Ground-state bootstrap of a Kerr oscillator with one-, two- and three-photon driving

A bosonic mode a has, with no cut-off on the number of quanta,
  H = a†²a² − 3a†a + 3(a† + a) − 2(a†² + a²) − (a†³ + a³).
Bound its lowest eigenvalue E₀ on both sides.

Bounds, including derived ones, are rounded outwards (lower ones down, upper ones up). Widths and growth factors come from the printed numbers, and keep two significant digits.

Means are taken in a ground state, averaged over complex conjugation, so they are real. The equation of motion is
  [a, H] = 2a†a² − 3a†² − 4a† − 3a + 3
For y(m, n) = ⟨a†ᵐaⁿ⟩, stationarity is the recursion
  2(m − n) y(m + 1, n + 1) + 3n y(m + 2, n − 1) − 3m y(m − 1, n + 2) + 4n y(m + 1, n − 1) + (m − n)(m + n − 4) y(m, n) − 4m y(m − 1, n + 1) + 3n(n − 1) y(m + 1, n − 2) − 3n y(m, n − 1) + 3m y(m − 1, n) − 3m(m − 1) y(m − 2, n + 1) + 2n(n − 1) y(m, n − 2) − 2m(m − 1) y(m − 2, n) + n(n − 2)(n − 1) y(m, n − 3) − m(m − 2)(m − 1) y(m − 3, n) = 0
Some of its first cases, as ⟨[O, H]⟩ = 0, are
  O = a: 2⟨a†a²⟩ − 3⟨a²⟩ − 7⟨a⟩ + 3 = 0
  O = a²: 4⟨a†a³⟩ − 6⟨a†a²⟩ − 4⟨a²⟩ − 8⟨a†a⟩ − 4 = 0
  O = a†a²: 2⟨a†²a³⟩ + 3⟨a⁴⟩ − 6⟨a†a³⟩ + 4⟨a³⟩ − 9⟨a†a²⟩ − 9⟨a²⟩ + 6⟨a†a⟩ − 4⟨a⟩ = 0
  O = a³: 6⟨a†a⁴⟩ − 9⟨a†²a²⟩ − 3⟨a³⟩ − 12⟨a†a²⟩ + 9⟨a²⟩ − 18⟨a†a⟩ − 12⟨a⟩ − 6 = 0
No operator lowers the ground energy, so ⟨O†[H, O]⟩ ≥ 0:
  O = a: −2⟨a†²a²⟩ + 3⟨a³⟩ + 4⟨a²⟩ + 3⟨a†a⟩ − 3⟨a⟩ ≥ 0
  O = a†: 2⟨a†²a²⟩ − 3⟨a³⟩ − 4⟨a²⟩ + ⟨a†a⟩ + 3⟨a⟩ − 3 ≥ 0
  O = a†a: 9⟨a³⟩ + 8⟨a²⟩ − 3⟨a⟩ ≥ 0
  O = a²: −4⟨a†³a³⟩ + 6⟨a†a⁴⟩ + 8⟨a†a³⟩ + 4⟨a†²a²⟩ + 6⟨a³⟩ − 6⟨a†a²⟩ + 4⟨a²⟩ ≥ 0
  O = a†²: 4⟨a†³a³⟩ − 6⟨a†a⁴⟩ − 8⟨a†a³⟩ + 20⟨a†²a²⟩ − 18⟨a³⟩ + 6⟨a†a²⟩ − 20⟨a²⟩ + 8⟨a†a⟩ + 12⟨a⟩ − 8 ≥ 0

For a short certificate, H equals −24.8 + v†Gv, where the positive pivots of G's Gaussian elimination show that it is a sum of squares:
  v = (a², a†a, a, a†, 1), G = [0.59, 0, 0.115, −1, −1.69; 0, 0.41, 0.155, −0.27, −2.7; 0.115, 0.155, 0.1, −0.31, −1.37; −1, −0.27, −0.31, 1.89, 4.64; −1.69, −2.7, −1.37, 4.64, 22.91], pivots ≈ 0.59, 0.41, 0.019, 0.0084, 0.24
So E₀ ≥ −24.8.

By themselves, squares O†O with O above degree 2 add nothing, since their leading terms can't cancel. They count in the rows that impose both ⟨O†O⟩ ≥ 0 and ⟨O†[H, O]⟩ ≥ 0. The table has the least and greatest ⟨H⟩ that the constraints allow, for all O up to a degree, from exactly checked semidefinite duals. The width between them is relative to 0.380, the best upper bound's gain over the best coherent state, whose energy is about −21.180.

constraints | free moments | lower | upper | width | seconds
squares only | 8 | −22.364 | none | — | 0.01
both, degree 2 | 8 | −22.364 | −5.728 | 44 | 0.03
both, degree 3 | 11 | −21.592 | −12.215 | 25 | 0.06
both, degree 4 | 14 | −21.5598238 | −17.884 | 9.7 | 0.1
both, degree 5 | 17 | −21.559820899 | −18.074 | 9.2 | 0.2
both, degree 6 | 20 | −21.559820896 | −21.478 | 0.22 | 0.5
both, degree 7 | 23 | −21.559820896 | −21.559820815 | 2.1×10⁻⁷ | 0.9

A trial state with 70 oscillator states gives E₀ ≤ −21.559820895. With constraints left out at degree 6, and a looser tolerance that alone can cost up to 4×10⁻⁹, each bound's distance from the opposite end of the best interval, [−21.559820896, −21.559820895], grows by the factor in brackets:

restriction | lower | upper
O above degree 2 only annihilates | −21.575 (×1.5×10⁷) | −14.817 (×82)
O above degree 2 has at most one creation operator | −21.55982115 (×260) | −17.862 (×45)
⟨O†[H, O]⟩ ≥ 0 only to degree 5, stationarity kept | −21.559820898 (×3.0) | −18.870 (×33)
⟨O†O⟩ only to degree 5 | −21.559820897 (×2.0) | −20.653 (×11)

With ⟨H⟩ at most the trial state's energy, the constraints bound other means, beside uncertified values.

mean of | certified at degree 6 | an optimum with squares only
a†a | [6.74960, 6.74961] | 5.98
a†²a² | [47.38174, 47.38175] | 32.95
a† + a | [5.19042, 5.19044] | 0.83
a†² + a² | [13.70465, 13.70467] | 6.54

The best coherent state, rounded to a = 2.6, gives E₀ ≤ −21.174. The ratio ⟨a†²a²⟩/⟨a†a⟩² is in [1.0400, 1.0401], so the quanta are bunched. The variance of i(a† − a) is in [0.7945, 0.7946], below the vacuum's 1.